A particle in a floor plan of seven rectangles

· A B C
· D E ·
F G · ·

The columns are 1, 2, 3 and 1 wide, and the rows, from the top, 2, 2 and 3 high. Bound the lowest eigenvalue λ of the continuum −∇² in the lettered region, with ψ = 0 on its walls. How is the kinetic energy shared between the directions?

Bounds, including the ranges in percent, are rounded outwards (lower ones down, upper ones up). Gaps and those ranges come from the printed bounds.

Enlarging the region lowers λ, so the enclosing 7×7 box gives λ ≥ π²(1/49 + 1/49) ≥ 0.4028. Rounding it into a disc of the same area 31 also lowers it (Faber–Krahn), so λ ≥ 2.4048²π/31 ≥ 0.5860. Along a wall-to-wall chord of length ℓ, the kinetic energy is at least π²/ℓ² per unit probability. Summed over the axis-parallel chords through a point, 1/ℓ² is 1/49 + 1/36 = 85/1764 in A; 1/49 + 1/25 = 74/1225 in D; 1/36 + 1/16 = 13/144 in B; 1/25 + 1/16 = 41/400 in E; 1/49 + 1/9 = 58/441 in G; 1/9 + 1/9 = 2/9 in F; and no less in C. So λ ≥ 85π²/1764 ≥ 0.4755.

The inscribed 5×4 rectangle ABDE gives λ ≤ 41π²/400 ≤ 1.012. A better trial state mixes the normalized ground states of three rectangles, each extended by zero: u₁ on ABDE (5×4, level 1.012), u₂ on ADG (2×7, level 2.669) and u₃ on ABC (6×2, level 2.742). Where they overlap, (∫uᵢuⱼ, ∫∇uᵢ·∇uⱼ) is (0.317, 0.190) for u₁u₂; (0.570, 0.509) for u₁u₃; (0.103, 0.0494) for u₂u₃. These are rounded to the safe side, and ψ = 20u₁ + 2u₂ + u₃ has ∫ψ² ≥ 453.572 and ∫|∇ψ|² ≤ 453.9756, so λ ≤ 1.001.

Hersch's method gives each shared edge its own number p, and adds p∫ψ² over that edge to the energy on one side and −p∫ψ² on the other, which changes nothing in total. Each rectangle then separates into intervals with these Robin coefficients at their ends (∞ at walls), and λ is at least the lowest rectangle's level. The table gives each interval's two coefficients and its ground state, with rounded constants and coordinates measured within the rectangle, and adds up the exact levels, each rounded down.

rectangle | x ends: ground state | y ends: ground state | level ≥
A | (∞, −0.2): sin(0.632x) | (−0.1, ∞): sin(0.716(2−y)) | 0.399 + 0.512 = 0.911
B | (0.2, 1.4): sin(0.525(3−x) + 0.36) | (0, ∞): cos(πy/4) | 0.275 + 0.616 = 0.891
C | (−1.4, ∞): sinh(1.14(1−x)) | (∞, ∞): sin(πy/2) | −1.301 + 2.467 = 1.166
D | (∞, 0): sin(πx/4) | (0.6, 0.1): cos(0.522y − 0.85) | 0.616 + 0.272 = 0.888
E | (0, ∞): cos(πx/6) | (∞, 0): sin(πy/4) | 0.274 + 0.616 = 0.890
F | (∞, −1): x | (∞, ∞): sin(πy/3) | 1.096
G | (1, ∞): sin(1.14(2−x)) | (∞, −0.6): sinh(0.560y) | 1.309 − 0.314 = 0.995

Hence λ ≥ 0.888, set by D. Subdividing tightens this. Each row below uses the optimal p on its grid for the lower bound, and Rayleigh–Ritz with piecewise biquadratic functions for the upper one. Graded parts grow as 1:3:5:… from both ends.

parts per side | numbers p | functions | lower | upper | gap/upper | time
1 | 7 | 15 | 0.899 | 0.969 | 7.2% | 5 ms
2 equal | 42 | 85 | 0.926 | 0.957 | 3.2% | 9 ms
4 equal | 196 | 393 | 0.940 | 0.954 | 1.5% | 20 ms
8 equal | 840 | 1681 | 0.9468 | 0.9529 | 0.64% | 60 ms
8 graded | 840 | 1681 | 0.9494 | 0.9524 | 0.31% | 60 ms
16 graded | 3472 | 6945 | 0.95140 | 0.95222 | 0.086% | 0.3 s

The certificate's 0.888 closes 82% of the gap between Faber–Krahn's 0.5860 and the upper bound 0.95222.

Let T be the ground state's kinetic energy along the x axis. Multiplying that term by t is the same as dividing lengths along the axis by √t, and the new level is at most 0.95222 + (t − 1)T.

t | lower | upper | hence
0.25 | 0.5824 | 0.5843 | T ≤ 0.494
0.64 | 0.8067 | 0.8082 | T ≤ 0.405
0.81 | 0.8768 | 0.8782 | T ≤ 0.397
1.21 | 1.0298 | 1.0314 | T ≥ 0.369
1.44 | 1.1143 | 1.1160 | T ≥ 0.368
4 | 2.0033 | 2.0061 | T ≥ 0.350

With 0.95140 ≤ λ ≤ 0.95222, T is 38% to 42% of λ along x (the best trial state has 40.1%).